Four-photon Rabi model with a Kerr term: can a converged truncation be trusted?

A doublet (σz = ±1, σ₊ = σ₋† = |↑⟩⟨↓|) couples to an untruncated oscillator a. In units of a's quantum,
H = a†a + 2.5σz + 0.06a†²a² + 0.02(a⁴ + a†⁴)(σ₊ + σ₋).
Among the states that H connects to |1,↓⟩ (one quantum), the lowest level seems to settle when a few are kept. Is that plateau the sector's ground energy?

Bounds are rounded outwards (lower ones down, upper ones up). Gaps and percentages come from the printed numbers, and the percentage for the plateau is rounded up.

a⁴σ₊ annihilates |1,↓⟩, and a†⁴σ₊ and a†⁴σ₋ alternately generate |1,↓⟩, |5,↑⟩, |9,↓⟩, |13,↑⟩, |17,↓⟩, …. In this chain d(n) = ⟨n|H|n⟩ and β(n) = ⟨n−1|H|n⟩², counting sites from 0.
|8j+1,↓⟩: d(2j) = (8j+1) − 2.5 + 0.06(8j+1)(8j) = 3.84j² + 8.48j − 1.5, β(2j) = 0.0004(8j+1)(8j)(8j−1)(8j−2).
|8j+5,↑⟩: d(2j+1) = (8j+5) + 2.5 + 0.06(8j+5)(8j+4) = 3.84j² + 12.32j + 8.7, β(2j+1) = 0.0004(8j+5)(8j+4)(8j+3)(8j+2).
Thus d = −1.5, 8.7, 10.82, 24.86, 30.82, 48.7, 58.5, 80.22, … and β = 0, 0.048, 1.2096, 6.864, 22.848, 57.456, 121.44, 228.0096, ….

Cut after sites 1, 2, 3, 4, 6 and 8, the chain gives the upper bounds −1.50470371, −1.50474936, −1.50475036, −1.50475039, −1.50475039 and −1.50475039.

Further along, a flat wave of alternating sign has about this energy:
n | (d(n) + d(n+1))/2 | β(n+1) | β(n+2) | mean d minus both √β
2 | 17.84 | 6.864 | 22.848 | 10.4
4 | 39.76 | 57.456 | 121.44 | 21.2
10 | 151.6 | 1430.352 | 2034.0096 | 68.7
20 | 491.6 | 19437.936 | 23439.6096 | 199
40 | 1747.6 | 285818.544 | 314833.2096 | 652
100 | 10123.6 | 10602968.688 | 11029705.2096 | 3546
200 | 39443.6 | 166725425.328 | 170070289.2096 | 13490
400 | 155683.6 | 2644450402.608 | 2670936097.2096 | 52578

For any weight q > 0, a link can lower the energy by at most qψ(n)² + (β/q)ψ(n−1)², by a completed square. So H ≥ diag R, with R(n) = d(n) − q(n) − β(n+1)/q(n+1) and q(0) = 0. The weights q(2j) = 0.05(8j+1)(8j) and q(2j+1) = 0.05(8j+5)(8j+4) give
R(2j) = 3.84j² + 8.48j − 1.5 − 0.05(8j+1)(8j) − 0.008(8j+3)(8j+2) = 0.128j² + 7.76j − 1.548,
R(2j+1) = 3.84j² + 12.32j + 8.7 − 0.05(8j+5)(8j+4) − 0.008(8j+7)(8j+6) = 0.128j² + 7.888j + 7.364.
So the lowest energy is E ≥ R(0) = −1.548.

Now keep up to 5 sites exact. Beyond site 4, R(n) ≥ R(6) = 22.884 ≥ x = −1.50477, so there the pivots of H − x, eliminated inwards by p(n) = d(n) − x − β(n+1)/p(n+1), are at least q(n). From q(5) = 21, rounding down:
p(4): 32.32477 − 57.456/21 → 29.58877
p(3): 26.36477 − 22.848/29.58877 → 25.59258
p(2): 12.32477 − 6.864/25.59258 → 12.05656
p(1): 10.20477 − 1.2096/12.05656 → 10.10444
p(0): 0.00477 − 0.048/10.10444 → 0.00001
All are positive, so E ≥ −1.50477. Each row below is a separate certificate, whose pivots keep more digits than the worked ones. With S = d(0) − E ≈ 0.00475:
last site kept | lower (pivots) | upper (chain cut there) | gap/S | time
1 | −1.50487 | −1.50470 | 0.036 | 5 ms
2 | −1.5047530 | −1.5047493 | 7.8e-4 | 4 ms
3 | −1.504750434 | −1.504750364 | 1.5e-5 | 5 ms
4 | −1.5047503949 | −1.5047503922 | 5.7e-7 | 6 ms

So the plateau is the lowest level, to within 0.0002% of S. The last trial state peaks on site 0, |1,↓⟩, with ⟨a†a⟩ ≈ 1.00 and ⟨σz⟩ ≈ −0.999 (uncertified). The first bound is short by 911% of S.